Error bounds on the π population of N1 in [NH₂CHCHCHNH₂]⁺

C₃H₇N₂⁺ is the planar all-trans zigzag NH₂–CH–CH–CH–NH₂, numbered 1 to 5 in that order. Its chain bonds lie in the yz plane at ±30° to +y, with the even atoms towards +z, and all its angles are 120°. Its bonds, and their symmetric copies, are N1–C2 = 1.33, C2–C3 = 1.40, N–H = 1.01 and C–H = 1.09 Å. Ĥ is the Coulomb Hamiltonian of 6 π electrons (32 more are frozen) in 5 orbitals: π₁² π₂² π₃² of Hartree–Fock (RHF) in cc-pVDZ, and the 2 virtual π combinations closest to the STO-3G space. Its rounded integrals define a finite-basis problem, not the continuum one. Energies are in mEh, with totals counted from E(RHF) = −226.386 Eh. The Fock levels are π₁ −722 (24% each on N1 and N5), π₂ −682 (38% each on N1 and N5), π₃ −506 (48% on C3), π₄ −19 (38% each on C2 and C4) and π₅ 172 (37% on C3). Percentages are uncertified weights of orbitals on atoms and, below, of vectors in excitations i → a of the RHF determinant (only the largest are listed).

ψ is the lowest of 28 ¹A₁ states (in C₂v), and A is the π population of N1, the number of electrons in its atomic orbital, averaged over its C₂v images. Operators are projected on these states. Atomic orbitals are the valence STO-3G functions, projected on the active orbitals and Löwdin-orthogonalized. Enclose ⟨A⟩ in ψ from the means E, a and standard deviations σ, Δ of Ĥ, A in trial states φ: the normalized Møller–Plesset wavefunctions through a given order. A sharp floor under the second level may be used. Bounds are rounded outwards. Widths are taken from the printed bounds; other table entries, intermediate steps and diagnostics use unrounded values.

As an exception, ratios quoted in the text come from the printed numbers. Bounds on sin θ and the margin after ± are rounded up, and the worst-case cos θ down.

The one-electron matrix of A has the rounded eigenvalues 0 (×3), 0.5 (×2). Filling the unrounded ones from either end with 3 pairs gives A₋ = 0 ≤ A ≤ A₊ = 2. Shell by shell, RHF gives 2×0.2414 (π₁) + 2×0.3790 (π₂) + 2×0.2129 (π₃) ≈ 1.667. The determinant's Δ² = 2×0.214² (π₂ → π₄) + 2×0.105² (π₁ → π₅) + 2×0.0986² (π₃ → π₅) ≈ 0.365², and its σ² = 169² is 23% π₁ π₂ → π₄ π₅, 17% π₃² → π₅² and 14% π₂² → π₄². The second ¹A₁ level (37% π₃ → π₅), rounded down, is β = 351. A verified Cholesky factorization of Ĥ − β plus a rank-one term proves that only ψ lies below it (this step needs the whole matrix, and is not timed below).

Write ψ = φ cos θ + χ sin θ, with χ ⊥ φ. Any admixture of levels above β adds to the spread of φ's energy, so (Temple, Eckart) tan θ ≤ σ/(β − E), which for order 1 is 52.96/(351 + 25.7): at worst, sin θ = 0.1393 and cos θ = 0.9902. If B ⪰ 0 has mean b in φ, Cauchy–Schwarz gives ⟨B⟩ ≥ ⟨ψ|B|φ⟩²/b ≥ (b cos θ − Δ sin θ)²/b for a positive bracket (Weinhold). Here a = 1.662 and Δ = 0.3434. For B = A the bracket is 1.662×0.9902 − 0.3434×0.1393 = 1.598, so ⟨A⟩ ≥ 1.598²/1.662 ≈ 1.53. For B = 2 − A the bracket is 0.338×0.9902 − 0.3434×0.1393 = 0.287, so ⟨A⟩ ≤ 2 − 0.287²/0.338 ≈ 1.76. Without Δ, the bound a ± (A₊ − A₋) sin θ = 1.662 ± 0.279 is 2.4 times as wide.

The same steps for each trial state, with the milliseconds taken to find it, give:
φ | dimension | ms | E | σ | a | Δ | sin θ ≤ | lower | upper
RHF | 1 | <0.1 | 0.0 | 169 | 1.667 | 0.365 | 0.434 | 1.08 | 1.94
order 1 | 16 | <0.1 | −25.7 | 53.0 | 1.662 | 0.343 | 0.140 | 1.53 | 1.76
order 2 | 28 | <0.1 | −28.6 | 23.6 | 1.646 | 0.343 | 0.0622 | 1.597 | 1.689
order 3 | 28 | 0.1 | −29.2 | 11.6 | 1.637 | 0.343 | 0.0304 | 1.615 | 1.659
order 4 | 28 | 0.1 | −29.4 | 5.74 | 1.633 | 0.343 | 0.0151 | 1.622 | 1.644
order 6 | 28 | 0.2 | −29.4 | 1.38 | 1.6307 | 0.342 | 0.00364 | 1.6281 | 1.6332
order 8 | 28 | 0.2 | −29.4 | 0.311 | 1.6302 | 0.342 | 0.000818 | 1.6296 | 1.6308

The RHF value, 1.66658, is first excluded by order 3, and order 8 proves that correlation in this space lowers ⟨A⟩ by 0.0357 to 0.0370. The width at order 8 is 3.3% of 0.0365, the distance from RHF's 1.6666 to the uncertified true 1.6301.

Diagonalization (uncertified) gives E₀ = −29.42 and ⟨A⟩ = 1.63009, and locates the slack. For some of the trial states, the table compares the bound on sin θ that an exact E₀ would allow with the true value, and then shows what the error χ is made of and how much it changes ⟨A⟩:
φ | E − E₀ | Eckart's √((E − E₀)/(β − E₀)) | true sin θ | χ | unsigned cosine of χ and (A − a)φ | linear term, sin 2θ ⟨χ, Aφ⟩ | ⟨A⟩ − a
order 1 | 3.7 | 0.099 | 0.077 | 48% doubles | 0.61 | −0.032 | −0.032
order 2 | 0.79 | 0.046 | 0.037 | 49% singles | 0.64 | −0.016 | −0.016
order 3 | 0.18 | 0.022 | 0.018 | 44% singles | 0.61 | −0.0074 | −0.0074
order 4 | 0.043 | 0.011 | 0.0084 | 43% doubles | 0.57 | −0.0033 | −0.0033
order 6 | 0.0023 | 0.0025 | 0.0019 | 49% doubles | 0.46 | −0.00059 | −0.00059

At order 2, the bound on sin θ is 1.7 times the truth: it allows for an error only 380 above E₀, while the root-mean-square excitation is 642.

With order 8's sin θ ≤ 0.000818, the same quantity at some other places (* averaged over equivalent places) is bounded too:
place | range | RHF | a | Δ | lower | upper
C2* | [0, 2] | 0.7009 | 0.7542 | 0.433 | 0.7534 | 0.7549
C3 | [0, 2] | 1.265 | 1.2313 | 0.628 | 1.2303 | 1.2324

This proves the order C2 < C3 < N1.

Varying N1–C2, with new orbitals, order 8 gives:
N1–C2 | β − E | σ | sin θ ≤ | range | a | Δ | lower | upper
1.20 Å | 422 | 0.170 | 0.000403 | [0, 2] | 1.56497 | 0.365 | 1.56467 | 1.56526
1.33 Å | 380 | 0.311 | 0.000818 | [0, 2] | 1.6302 | 0.342 | 1.6296 | 1.6308
1.50 Å | 314 | 0.540 | 0.00172 | [0, 2] | 1.7094 | 0.312 | 1.7083 | 1.7105
1.60 Å | 278 | 0.656 | 0.00236 | [0, 2] | 1.7554 | 0.293 | 1.7540 | 1.7569

So ⟨A⟩ rises at each step from 1.20 Å to 1.60 Å.